Zero-point energy of ⁷Li⁸⁰Se from local energies

The ²Π state of ⁷Li⁸⁰Se, not rotating and with electron spin ignored, is modelled in cm⁻¹ on the whole line by

H = −3.764 d²/dx² + V, V = 17230y² + 700y³ + 1800y⁴, y = 1 − e⁻ˣ < 1.

Here x = 1.2(r − 2.28) for a bond length r in Å, and the reduced mass 6.4498 u gives the kinetic coefficient K = 3.764. V was fitted to B3LYP/def2-TZVPP energies from 1.93 to 2.88 Å (rms error 5 cm⁻¹ about its unrounded minimum) and made to keep a single well outside that range; the rounded numbers define H.

Enclose the lowest eigenvalue E₀, and test the spectroscopic formulas for ⁷Li⁸⁰Se against it. All claims are about this model, not about experiment.

Bounds, including any figure marked "at least", are rounded outwards (lower ones down, upper ones up). Slacks and percentages come from the printed numbers.

Expanding, V = 17230(x² − 0.9594x³ + 0.6269x⁴ + …). Perturbation theory then gives levels Y₀₀ + ωₑ(v + ½) − ωₑxₑ(v + ½)², with ωₑ = 2√(3.764·17230) = 509.32787, ωₑxₑ = 2.95644 and Dunham's constant Y₀₀ = 0.12698.

A Morse curve D(y − η)² has levels (2v + 1)√(KD)(1 − η) − K(v + ½)². With D = 17193 and η = −0.00018, V minus that curve is about −0.0005571 − 6.189y + 37y² + 700y³ + 1800y⁴, which is at least −0.141 (lowest at y = 0.038). So

E₀ ≥ √(3.764·17193)·1.00018 − 3.764/4 − 0.141 ≥ 253.35.

For A = d/dx + W(y), H = K A†A + U with U = V − KW² + K(1 − y)dW/dy, so E₀ ≥ min U. A linear W repeats the Morse comparison. A term wy² in W would cancel the 700y³ at w ≈ 1.37, and keeps U bounded below for |w| < √(1800/3.764) = 21.9. Take

W = −0.47976 + 67.7y + 1.37y²,
U ≈ 253.956 − 0.001867y − 26.87y² + 1.786y³ + 1793y⁴.

U has minima 253.855 at y = −0.087 and 253.857 at y = 0.086, so E₀ ≥ 253.85. That removes 71% of the Morse bound's slack. It is still 0.20 under the best upper bound below, 254.0499426. In an uncertified grid solution the discarded K⟨A†A⟩ accounts for 0.00042 cm⁻¹, and the rest is the mean of U above the bound.

From above, take φ = exp(−67.33x − 67.8e⁻ˣ). Integrating by parts, 135.6⟨yⁿ⁺¹⟩ = (0.94 − n)⟨yⁿ⟩ + n⟨yⁿ⁻¹⟩, so ⟨y⟩ = 0.006932, ⟨y²⟩ = 0.00737156394, ⟨y³⟩ = 4.4620×10⁻⁵ and ⟨y⁴⟩ = 0.000162410. The kinetic energy is 3.764·67.33/2, and

E₀ ≤ ⟨H⟩ ≈ 126.715060 + 127.012047 + 0.031234 + 0.292338, at most 254.05068.

The local energy Hφ/φ ≈ 254.368 − 15.31y − 72.51y² + 700y³ + 1800y⁴ has variance σ² = 1.0839. Also V ≥ 17250(y + 0.0005)² − 2, which puts E₁ above 754.3. Temple's inequality, E₀ ≥ ⟨H⟩ − σ²/(E₁ − ⟨H⟩), then lowers ⟨H⟩ by 1.0839/(754.3 − 254.05068) ≈ 0.002167, to E₀ ≥ 254.04851.

Now multiply φ by a polynomial F(y). Any positive ψ gives Barta's bound E₀ ≥ min Hψ/ψ, which is the factorization with W = −ψ′/ψ; a linear program chooses F for it. Temple's bound uses the F of lowest energy (Ritz's). Each slack is the distance below 254.0499426, relative to the anharmonic shift |E₀ − ωₑ/2| = 0.614.

degree ≤ | Barta | slack | Temple | slack | Ritz (upper) | time
0 | 247.71 | 1030% | 254.04851 | 0.23% | 254.05068 | 200 ms
2 | 253.49 | 91% | 254.0485 | 0.23% | 254.05067 | 400 ms
4 | 253.78 | 44% | 254.049920 | 0.0037% | 254.0499479 | 500 ms
6 | 254.034 | 2.6% | 254.0499425 | 1.6×10⁻⁵% | 254.0499426 | 700 ms
8 | 254.04937 | 0.093% | 254.0499425 | 1.6×10⁻⁵% | 254.0499426 | 2.5 s

Barta's certificate for degree ≤ 6 is F = 1 + 0.010583y + 0.04442y² − 0.413y³ − 1.2y⁴ − 0.71y⁵ + 1.27y⁶. Its local energy dips to 254.0362 at y = −0.176, 254.0346 at y = −0.019 and 254.0345 at y = 0.124, while φ has an rms width of 0.086 in y. Sturm's theorem shows that neither F nor (H − 254.034)(Fφ)/φ has a root with y ≤ 1.

Barta's bound passes Temple's for φ alone at degree 8. For ⁷Li⁸⁰Se the best enclosure is 254.0499425 ≤ E₀ ≤ 254.0499426 cm⁻¹. Hence ωₑ/2 = 254.664 is too high by at least 0.61, ωₑ/2 − ωₑxₑ/4 = 253.925 is too low by at least 0.12 and ωₑ/2 − ωₑxₑ/4 + Y₀₀ = 254.05181 is too high by at least 0.0018.

Gaps and ratios use the printed bounds unless stated. Intermediate decimals and uncertified values are each rounded from full precision. The final lower bound is the table's at degree 6, and the worked certificates are lower rungs.